Two qubits with ZZ coupling, and one mode with transverse coupling

With Pauli matrices X, Y, Z and an untruncated oscillator a, in units of a's quantum,
H = 0.5(Z₁ + Z₂) + 0.25Z₁Z₂ + a†a + (0.8X₁ + 0.4X₂)(a + a†).
Bound the ground energy E from below, by sums of squares and by constraints on the ground state's moments.

Bounds are rounded outwards (lower ones down, upper ones up). Gaps and percentages come from the printed numbers, unless stated otherwise.

H is real and commutes with Z₁Z₂(−1)^(a†a). A Ritz state with up to 16 quanta gives E ≤ −1.6459335, which is S ≈ 0.896 below the uncoupled level at −0.750. Dropping the square A†A with A = 0.8X₁ + 0.4X₂ + a leaves −0.8 + 0.5(Z₁ + Z₂) − 0.64X₁X₂ + 0.25Z₁Z₂, so E ≥ −1.7373, a gap of 0.10 S.

Any other squares A†A may be dropped too, if what remains acts on the qubits alone. Letting A combine a, a† and qubit operators of the same symmetry gives −1.6628, closing 82% of that gap. Further terms in A, the best pair first, with the runners-up in brackets:
X₁X₂a and X₁X₂a†: −1.6528, 92% closed (in their place, the pair with Z₁a would reach about −1.6583 and that with Z₂a −1.6585).
Y₁Y₂a and Y₁Y₂a†: −1.6491, 97% closed (in their place, the pair with Z₁Z₂a would reach about −1.6491 and that with Z₁a −1.6512).
iX₁Y₂a and iX₁Y₂a†: −1.6473, 99% closed (in their place, the pair with Z₂a would reach about −1.6478 and that with iY₁X₂a −1.6480).
Z₁Z₂a and Z₁Z₂a†: −1.64652, 99% closed (in their place, the pair with iY₁X₂a would reach about −1.64697 and that with Z₁a −1.64701).

Allowing every A that is linear in the oscillator is the same as minimizing ⟨H⟩ over moments of degree 2 with all ⟨A†A⟩ ≥ 0, and gives −1.64652. An eigenstate also has ⟨[H, O]⟩ = 0, which that optimum violates. Of the most violated cases, these four gain most, with shares from unrounded bounds:
[H, X₁a] = −0.8 − 0.4X₁X₂ − X₁a + iY₁a + 0.5iY₁Z₂a has the mean 0.0045. Imposed alone, it closes 2.9% of what is left.
[H, Z₁X₂a] = −0.4Z₁ − 0.8iY₁X₂ + 0.5iY₂a − Z₁X₂a + iZ₁Y₂a − 1.6i(Y₁X₂a² + Y₁X₂a†a) has the mean 0.0060. Imposed alone, it closes 1.1% of what is left.
[H, X₁Z₂a] = −0.8Z₂ − 0.4iX₁Y₂ + 0.5iY₁a − X₁Z₂a + iY₁Z₂a − 0.8i(X₁Y₂a² + X₁Y₂a†a) has the mean −0.0043. Imposed alone, it closes under 1% of what is left.
[H, X₁X₂a²] = −0.8X₁a − 1.6X₂a − 2X₁X₂a² + i(X₁Y₂a² + Y₁X₂a²) has the mean 0.0077. Imposed alone, it closes under 1% of what is left.
A ground state has ⟨O†[H, O]⟩ ≥ 0 as well, since O cannot lower its energy. One case limits the fourth moment:
O = a²: ⟨1.6X₁a†²a + 0.8X₂a†²a + 2a†²a²⟩ ≤ 0.

In the table O runs over the products whose commutator fits the degree, and ⟨Oᵢ†[H, Oⱼ]⟩ is a positive matrix.
constraints | moments | lower bound | gap/S | time
degree 2: squares | 27 | −1.64652 | 6.5e-4 | 20 ms
and [H, O] | 27 | −1.64612 | 2.1e-4 | 20 ms
and O†[H, O] | 27 | −1.64612 | 2.1e-4 | 40 ms
degree 4: squares alone | 65 | −1.64652 | 6.5e-4 | 60 ms
and O†[H, O] for O = a² | 65 | −1.64608 | 1.6e-4 | 50 ms
and [H, O] | 65 | −1.645954 | 2.3e-5 | 40 ms
and O†[H, O] | 65 | −1.6459403* | 7.6e-6 | 0.2 s
*Proved, but the solver was too inaccurate to tell whether these constraints give more.
Squares of degree 4 alone gain nothing, as their quartic terms cannot cancel. The solver's residuals are bounded with the ground state's ‖aᵏψ‖ ≤ 1.2ᵏ, which follows from taking those powers for O. Maximizing ⟨H⟩ under the last row's constraints gives E ≤ −1.645909 with no trial state.

With ⟨H⟩ held below the Ritz bound, the sixth row encloses these moments of the equal mixture of ground states:
moment | first row's optimum (uncertified) | proved
⟨Z₁⟩ | −0.309 | [−0.3080, −0.3072]
⟨Z₂⟩ | −0.515 | [−0.5165, −0.5160]
⟨Z₁Z₂⟩ | 0.153 | [0.153, 0.156]
⟨X₁a⟩ | −1.054 | [−1.0530, −1.0525]
⟨X₂a⟩ | −0.966 | [−0.9646, −0.9640]
⟨a²⟩ | 1.230 | [1.2276, 1.2283]
⟨a†a⟩ | 1.187 | [1.1828, 1.1836]